Bounding an observable with 2-RDM conditions: 6 electrons in 5 orbitals of the molecule C₂H₈BN (SMILES CCBN) with its B–N bond stretched to 3.55 Å

The molecule C₂H₈BN (SMILES CCBN, with its heavy atoms numbered from the left), with its B–N bond stretched from 1.38 to 3.55 Å. Bond lengths in Å: N–H12 1.01. We keep 6 electrons in 5 delocalized RHF/6-31G orbitals, named by their main parts, and freeze the other 26. Filled in the mean field: 1 = σ(N–H12) + σ(B–N), 2 = σ(N–H12) − σ(B–N), 3 = p(N). Empty: 4 = σ*(B–N), 5 = σ*(N–H12).

H = Σ h_pq E_pq + ½ Σ (pq|rs)(E_pq E_rs − δ_qr E_ps), where E_pq = a_p†a_q + b_p†b_q, and a and b annihilate up and down electrons. Our bounds are for this finite model, defined by these rounded integrals, with h_pq = h_qp, (pq|rs) = (qp|rs) = (rs|pq) and all others zero. Repulsion integrals under 12 were replaced by their mean field. All energies are in millihartree.
h11 = −3425, h22 = −2601, h33 = −2844, h44 = −1413, h55 = −2249, h12 = −18, h14 = 213, h15 = −433, h23 = −42, h24 = −614, h25 = −212, h34 = 103, h45 = 12
(11|11) = 704, (11|22) = 481, (11|33) = 566, (11|44) = 253, (11|55) = 641, (22|22) = 481, (22|33) = 478, (22|44) = 296, (22|55) = 454, (33|33) = 623, (33|44) = 255, (33|55) = 511, (44|44) = 419, (44|55) = 229, (55|55) = 662
(12|12) = 81, (13|13) = 82, (14|14) = 25, (15|15) = 127, (23|23) = 35, (24|24) = 93, (25|25) = 71, (34|34) = 12, (35|35) = 24, (45|45) = 12
(11|12) = 56, (11|14) = −40, (11|15) = 94, (11|23) = 13, (11|24) = 139, (11|34) = −24, (11|45) = −19, (22|12) = −32, (22|14) = −44, (22|15) = 51, (22|24) = 111, (22|25) = 57, (22|34) = −14, (22|45) = 12, (33|12) = −17, (33|14) = −51, (33|15) = 114, (33|23) = 15, (33|24) = 136, (33|25) = 64, (33|34) = −28, (44|12) = −35, (44|15) = 30, (44|24) = −48, (44|25) = 23, (44|45) = 15, (55|12) = 83, (55|14) = −17, (55|15) = 37, (55|24) = 129, (55|25) = −16, (55|34) = −22, (55|45) = −20
(12|14) = 32, (12|15) = −26, (12|25) = −39, (12|45) = −12, (13|23) = −27, (13|34) = −16, (13|35) = 31, (14|15) = −25, (14|24) = −29, (14|25) = −16, (15|24) = 25, (15|25) = 63, (15|45) = 13, (23|34) = 15, (24|25) = 22, (24|34) = −15, (25|45) = 24

We want two-sided bounds on A = n4 + n5, the number of electrons excited into σ*(B–N) and σ*(N–H12), in the lowest singlet. Which conditions matter for it? The variational 2-RDM (two-electron reduced density matrix) lower bound, or bootstrap, is a semidefinite program. Its unknowns are the one- and two-body moments (expectation values), and it minimizes ⟨H⟩ under conditions that the true state meets. The moments that it finds, the minimizer, need not be those of any state. They can be taken real, and averaged over spin rotations. We start with the sum rules ⟨N⟩ = 6, ⟨E_pq N⟩ = 6⟨E_pq⟩ and ⟨S²⟩ = 0, and with ⟨O†O⟩ ≥ 0 for every O that removes two electrons (the P condition), adds two (Q) or moves one (G). To bound A, we minimize ⟨A⟩ or ⟨−A⟩ instead, with the ceiling ⟨H⟩ ≤ −10268.20, which is just above the energy of the trial state. At each step we try further conditions, going on to larger ones, up to a limit, if none gains much. We shortlist them by their results, and from that list keep the cheapest that narrows the range at least nine tenths as much as the best. Tables also give the gain in the energy bound.

For orbital 1, say, α1 = a1†a1, β1 = b1†b1, α1′ = 1 − α1, n1 = E11, m1 = 2 − n1, S1 is its spin, and z1, s1 and d1 project on zero, single and double occupation. A configuration lists the number of electrons in each orbital. We compare with a trial state, here the lowest singlet eigenvector, at −10268.202. Its main configurations, with their weights rounded down, are 22200 92.5%, 20220 2.7%, 21210 1.6%, 22110 1.1%, 21120 0.38%, 02202 0.31%. Numbers are computed in floating point unless they are called proved. Proved bounds are rounded outwards. Unproved energies and gains can be off by 1 in their last digit, as we round them so that they add up. Working uses the printed numbers, an expectation value given without working uses the unrounded moments, and a 0 may be a small number rounded.

The trial state has ⟨A⟩ = 0.1201. Adding λA to H, made Hermitian, would change its energy by λ⟨A⟩ − ½χλ² to second order, with χ = 1.61 per hartree. So actual states with a small extra energy g can shift ⟨A⟩ by about √(2χg). P, Q and G bound the energy by −10269.615, which is g = 1.415 below the ceiling, and that suggests a range of ±0.0675. Diagonalizing H + λA for all λ shows that actual singlet states within that g shift it by −0.0513 and +0.1045 at most.

Step 1. The range is 0.0754 to 0.2616, a width of 0.1862. We always look at the end that is further from the trial state's value. Here that is the upper end, the minimizer of ⟨−A⟩. We show a few of the moments, rounded, in units of 10⁻⁴. We mostly pick ones that differ a lot from the trial state's, or that A or a test below depends on.
moment | meaning | trial state | minimizer
d5 | σ*(N–H12) doubly occupied | 79 | 103
m3 | holes in p(N) | 169 | 1502
n4 | electrons in σ*(B–N) | 1005 | 2385
n5 | electrons in σ*(N–H12) | 196 | 231
S3·S4 | spin correlation of p(N) and σ*(B–N) | −90 | −948
E42 | an electron from orbital 2 to σ*(B–N) | −1396 | −688
E43 | an electron from p(N) to σ*(B–N) | 1385 | 3746
Against the trial state, the minimizer changes the terms of H that move no electrons by +20.14. Among the others, it saves most on moving an electron from orbital 2 to σ*(B–N) (−15.22).

In the first two steps we search separately for broken equations ⟨[H, E_pq]⟩ = 0, and may reserve a numbered test for one of them, even if other kinds of test promise more. To find the other numbered tests, we scan thousands of simple inequalities at the minimizer, and pick a few that it breaks, favouring short ones with a large estimated gain. For contrast, we sometimes add one that it meets.

(1) An eigenstate's energy doesn't change to first order when σ*(B–N) is rotated into p(N), so ⟨[H, E34]⟩ = 0. We write out the commutator's largest terms, with the moments as plain numbers, and add the others last.
⟨[H, E34]⟩ = ⟨−96 E43 + 199 E42E43 + 199 E42E34 + 78 E32n4 + 91 E32 − 344 E43m3 + 56 S3·S4 + …⟩ = −96(0.3746) + 199(0.1684) + 199(−0.0998) + 78(0.1019) + 91(0.0666) − 344(−0.0165) + 56(−0.0948) + 1.52 ≈ −6.41, which is impossible.

Erdahl's T2 condition is ⟨O†O + OO†⟩ ≥ 0 for any sum O of products of a creator followed by two annihilators. The three-body terms cancel.
(2) This tests the amplitude for moving an electron from orbital 1 to orbital 2 with the T2 operators u = b5†a1a5, v = b5†a2a5 and w = b3†a3a5, writing (u,v) for ⟨u†v + vu†⟩.
(u,u) = ⟨α1α5β5′ + α1′α5′β5⟩ = ⟨½ n5 − d5 + ⅔ S1·S5⟩ = ½(231) − 103 + ⅔(−6) = 8.5
(v,v) = ⟨α2α5β5′ + α2′α5′β5⟩ = ⟨½ n5 − d5 + ⅔ S2·S5⟩ = ½(231) − 103 + ⅔(−14) ≈ 3.2
(w,w) = ⟨α3β3′α5 + α3′β3α5′⟩ = ⟨½ m3 − z3 + ⅔ S3·S5⟩ = ½(1502) − 26 + ⅔(8) ≈ 730
(u,v) = ⟨a2†a1α5 − a2†a1β5⟩ = ⟨−⅙ E21n5 − ⅓ E51E25⟩ = −⅙(−155) − ⅓(116) ≈ −12.8
(u,w) = ⟨−a3†b5†b3a1⟩ = ⟨⅙ E51m3 − ⅓ E53E31⟩ = ⅙(109) − ⅓(−167) ≈ 74
(v,w) = ⟨−a3†b5†b3a2⟩ = ⟨⅙ E52m3 − ⅓ E53E32⟩ = ⅙(83) − ⅓(26) ≈ 5.2
For O = 11u + 10v − w, (O,O) = 121(8.5) + 100(3.2) + 730 + 220(−12.8) − 22(74) − 20(5.2) = −2469.5, which is impossible. The trial state gives 420.

(3) The spin of σ*(N–H12) can't pair fully with orbital 2 and σ*(B–N) at once. They have spin j ≤ 1, and its product with a spin ½ is at least −(j + 1)/2. So S5·(S2 + S4) ≥ −s5.
⟨s5 + S2·S5 + S4·S5⟩ = 26 + (−14) + (−7) = 5, so it holds. The trial state gives 19.1.

T1 is like T2, but for products of three annihilators. T2′ extends T2 by letting each of its two squares add its own single annihilators, on any of the same orbitals, to O. Braces limit O to some orbitals. Three sets in braces give the orbitals for each of O's three factors. Doublet or quartet limits O to that spin. We can ask that a few orbitals have a positive reduced density matrix, with only the electron numbers and spins that the other orbitals can complete. Its higher moments are new unknowns, shared with any other condition on those orbitals. The Brillouin conditions are ⟨[H, E_pq]⟩ = 0, which holds in any eigenstate.
A condition's cost is its number of Lagrange multipliers: one for an equation or inequality, and r(r + 1)/2 for each spin block with r rows, which makes 1000 for P, Q and G.
To search for good orbitals for a type of condition, we estimate the gains of many choices for the end that we look at, solve with up to three of the most promising, and list the best for that end. Other candidates may just take the orbitals of a numbered test. In all we solve with 12 conditions, and list 7.
condition | cost | energy gain | least ⟨A⟩ | greatest ⟨A⟩ | width
(1) alone | 1 | 0.000 | 0.0762 | 0.2567 | 0.1805
(2) alone | 1 | 0.078 | 0.0762 | 0.2502 | 0.1740
Brillouin conditions | 10 | 0.000 | 0.0778 | 0.2505 | 0.1727
density matrix of {2,5} | 15 | 0.000 | 0.0754 | 0.2615 | 0.1861
quartet T2 on {1,2,5} | 45 | 0.187 | 0.0780 | 0.2494 | 0.1714
T2′ on {5}†{5}{1,2} | 58 | 0.063 | 0.0762 | 0.2557 | 0.1795
T1 on {1,5}{1,2,3}{2,3,5} | 181 | 0.393 | 0.0799 | 0.2265 | 0.1466
The Brillouin conditions close 0% of the energy gap, and 7% of the range. We keep T1 on {1,5}{1,2,3}{2,3,5}.

Step 2. We look at the upper end, the minimizer of ⟨−A⟩.
moment | meaning | trial state | minimizer
d5 | σ*(N–H12) doubly occupied | 79 | 95
n4 | electrons in σ*(B–N) | 1005 | 2038
n5 | electrons in σ*(N–H12) | 196 | 227
S3·S4 | spin correlation of p(N) and σ*(B–N) | −90 | −719
E42 | an electron from orbital 2 to σ*(B–N) | −1396 | −876

(4) This tests the amplitude for moving an electron from orbital 1 to orbital 2 with the T2 operators u = b5†a2a5, v = b5†a1a5 and w = b4†a2a5.
(u,u) = ⟨α2α5β5′ + α2′α5′β5⟩ = ⟨½ n5 − d5 + ⅔ S2·S5⟩ = 13
(v,v) = ⟨α1α5β5′ + α1′α5′β5⟩ = ⟨½ n5 − d5 + ⅔ S1·S5⟩ = 11
(w,w) = ⟨α2β4′α5 + α2′β4α5′⟩ = ⟨½ n5 + ¼ m2n4 − ¼ m2n5 − ¼ n4n5 + ⅓ S2·S4 + ⅓ S2·S5 + ⅓ S4·S5⟩ = 372
(u,v) = ⟨a2†a1α5 − a2†a1β5⟩ = ⟨−⅙ E21n5 − ⅓ E51E25⟩ = −12
(u,w) = ⟨b5†b4α2′ − b5†b4α5⟩ = ⟨−½ E54n5 + ⅓ E54m2 − ⅙ E52E24⟩ = 51
(v,w) = ⟨−a2†b5†b4a1⟩ = ⟨−⅓ E21E54 − ⅙ E51E24⟩ = 2
For O = 8u + 7v − w, (O,O) = 64(13) + 49(11) + 372 + 112(−12) − 16(51) − 14(2) = −445, which is impossible. The trial state gives 91.

The stability condition is ⟨[O†, [H, O]]⟩ ≥ 0 for every combination O of the E_pq, which keeps N and S and so can't lower the energy.
We solve with 15 conditions, and list 8.
condition | cost | energy gain | least ⟨A⟩ | greatest ⟨A⟩ | width
(4) with any coefficients | 6 | 0.002 | 0.0799 | 0.2223 | 0.1424
Brillouin conditions | 10 | 0.002 | 0.0825 | 0.2160 | 0.1335
T2 on {4,5}†{5}{1,2} | 46 | 0.031 | 0.0805 | 0.2223 | 0.1418
T2′ on {1,2} | 81 | 0.000 | 0.0799 | 0.2265 | 0.1466
(4) for every choice of orbitals | 120 | 0.001 | 0.0799 | 0.2223 | 0.1424
T1 on {1,2,4,5} | 220 | 0.202 | 0.0840 | 0.2130 | 0.1290
quartet T2 on {1,2,4,5} | 300 | 0.447 | 0.0886 | 0.1903 | 0.1017
stability condition | 325 | 0.000 | 0.0799 | 0.2265 | 0.1466
We keep quartet T2 on {1,2,4,5}.

Step 3. We look at the upper end, the minimizer of ⟨−A⟩.
moment | meaning | trial state | minimizer
m3 | holes in p(N) | 169 | 797
n4 | electrons in σ*(B–N) | 1005 | 1685
n5 | electrons in σ*(N–H12) | 196 | 219
S3·S4 | spin correlation of p(N) and σ*(B–N) | −90 | −488
E42 | an electron from orbital 2 to σ*(B–N) | −1396 | −1078

A triangle inequality says that the probabilities of an occupation pattern on three spin orbitals and of its opposite have a nonnegative sum.
We solve with 13 conditions, and list 8.
condition | cost | energy gain | least ⟨A⟩ | greatest ⟨A⟩ | width
Brillouin conditions | 10 | 0.003 | 0.0911 | 0.1842 | 0.0931
quartet T1 | 55 | 0.000 | 0.0886 | 0.1903 | 0.1017
density matrix of {1,2,4} | 91 | 0.036 | 0.0896 | 0.1878 | 0.0982
T1 on {2,3,4,5} | 220 | 0.087 | 0.0905 | 0.1830 | 0.0925
all triangle inequalities | 240 | 0.000 | 0.0886 | 0.1903 | 0.1017
density matrix of {1,2,4,5} | 475 | 0.463 | 0.1043 | 0.1440 | 0.0397
quartet T2 on {1,2,3,4}†{1,3,4,5}{2,3,4,5} | 820 | 0.183 | 0.0942 | 0.1745 | 0.0803
all of T1 | 875 | 0.361 | 0.0990 | 0.1560 | 0.0570
We keep the density matrix of {1,2,4,5}.

For comparison, we add whole conditions to P, Q and G in place of ours.
condition | cost | energy gap | width | width with the Brillouin conditions too
all of T1 | 875 | 0.303 | 0.0694 | 0.0618
all of T2′ | 10455 | 0.024 | 0.0187 | 0.0167

For the conditions that we kept, the Lagrange multipliers write A and −A as constants plus terms with nonnegative expectation values (sum-of-squares certificates, too long to print). Rounding them and the trial state, checking in exact arithmetic and rounding the result outwards proves 0.1042 ≤ ⟨A⟩ ≤ 0.1440.